Bottom of the lowest band, from local energies, in a rectangular lattice with plane group p2mm

A particle in the infinite continuum has H = −∇² + V, where

V = −0.2 C₁ + 0.3 C₂ − 0.2 C₃
C₁ = cos y
C₂ = cos x
C₃ = cos x cos y

The coordinates are the phases bᵢ·r of the cell's reciprocal basis, so ∇² = ∂x² + 0.5∂y², with energies in units of ħ²b₁²/2m. Reciprocal vectors G = (h, j) have integer entries, and |G|² = h² + 0.5j². Bound the least energy E₀, which is measured from V's mean.

Bounds are rounded outwards (lower ones down, upper ones up). Percentages come from the printed numbers.

Term by term V ≥ −(0.2×1 + 0.3×1 + 0.2×1) = −0.7, and subdividing the cell proves V ≥ v = −0.301. To improve on E₀ ≥ −0.301, write H = (∇ + ∇S)†·(∇ + ∇S) + ε, with S real and periodic. Here ε = V + ∇²S − |∇S|² is the local energy of exp(−S). The first term is nonnegative and annihilates exp(−S), so min ε ≤ E₀ ≤ max ε (Barta).

Build S from C₁, C₂ and C₃. Each symmetrized wave C below has −∇²C = tC, so its coefficient in ∇Cᵢ·∇Cⱼ is that in CᵢCⱼ times (tᵢ + tⱼ − t)/2.

wave | t | size at most
C₁ | 0.5 | 1
C₂ | 1 | 1
C₃ | 1.5 | 1
C₄ = cos 2y | 2 | 1
C₅ = cos x cos 2y | 3 | 1
C₆ = cos 2x | 4 | 1
C₇ = cos 2x cos y | 4.5 | 1
C₈ = cos 2x cos 2y | 6 | 1

C₁² = 1/2 + (1/2) C₄, so |∇C₁|² = 1/4 − (1/4) C₄
C₁C₂ = C₃, so ∇C₁·∇C₂ = 0
C₁C₃ = (1/2) C₂ + (1/2) C₅, so ∇C₁·∇C₃ = (1/4) C₂ − (1/4) C₅
C₂² = 1/2 + (1/2) C₆, so |∇C₂|² = 1/2 − (1/2) C₆
C₂C₃ = (1/2) C₁ + (1/2) C₇, so ∇C₂·∇C₃ = (1/2) C₁ − (1/2) C₇
C₃² = 1/4 + (1/4) C₄ + (1/4) C₆ + (1/4) C₈, so |∇C₃|² = 3/8 + (1/8) C₄ − (1/8) C₆ − (3/8) C₈

For S = s₁C₁ + s₂C₂ + s₃C₃, ε has mean −0.25 s₁² − 0.5 s₂² − 0.375 s₃², and its terms include C₁ times −0.2 − 0.5 s₁ − s₂s₃, C₂ times 0.3 − s₂ − 0.5 s₁s₃ and C₃ times −0.2 − 1.5 s₃.

The coefficients −0.4, 0.3 and −2/15 would make ∇²S cancel V. Tuned for a term-by-term estimate, S = −0.32 C₁ + 0.28 C₂ − 0.13 C₃ gives
ε = −0.0711375 − 0.0036 C₁ − 0.0008 C₂ − 0.005 C₃ + 0.0234875 C₄ + 0.0208 C₅ + 0.0413125 C₆ − 0.0364 C₇ + 0.0063375 C₈.
The waves add up to at most 0.13774 in size, so E₀ ≥ −0.2089.

Tuned for the true minimum, S = −0.26 C₁ + 0.24 C₂ − 0.11 C₃ gives
ε = −0.0502375 − 0.0436 C₁ + 0.0457 C₂ − 0.035 C₃ + 0.0153875 C₄ + 0.0143 C₅ + 0.0303125 C₆ − 0.0264 C₇ + 0.0045375 C₈.
At (π, 0), ε ≈ −0.0950, and subdivision proves −0.0985 ≤ ε ≤ 0.166 everywhere.

Since min ε is concave in S, it can be maximized numerically, and then proved by subdivision. The listed waves join S in order of their terms' sizes in the last ε above. The shortfall is measured from the upper end of −0.0695732 ≤ E₀ ≤ −0.0695731, which Ritz's method and a Schur complement give in 508 fully symmetric functions (the ground state is positive, so it has that symmetry).

waves in S | rounded coefficients of C₁, C₂, C₃ | E₀ ≥ | relative shortfall | time
C₁, C₂ and C₃ | −0.26, 0.24, −0.11 | −0.0985 | 42% | 38 ms
+ C₆, C₇ | −0.27, 0.25, −0.10 | −0.0840 | 21% | 54 ms
+ C₄, C₅, C₈ | −0.31, 0.27, −0.12 | −0.0741 | 6.5% | 71 ms
+ 8 more from the previous row's ε | −0.32, 0.27, −0.13 | −0.06993 | 0.51% | 0.2 s
+ 16 more from the previous row's ε | −0.32, 0.27, −0.13 | −0.069586 | 0.019% | 1.2 s

Add one wave to C₁, C₂ and C₃ and optimize again. C₄ with a rounded coefficient of 0.0045 gives E₀ ≥ −0.0919 (removing 23% of the shortfall), C₅ with −0.0057 gives −0.0954 (11%), C₆ with 0.0045 gives −0.0847 (48%), C₇ with 0.0033 gives −0.0945 (14%) and C₈ with −0.0019 gives −0.0919 (23%).

Second-order perturbation theory gives −0.2²×(1/2)/0.5 − 0.3²×(1/2)/1 − 0.2²×(1/4)/1.5 ≈ −0.09167, which is provably too low, by about 32% of |E₀|.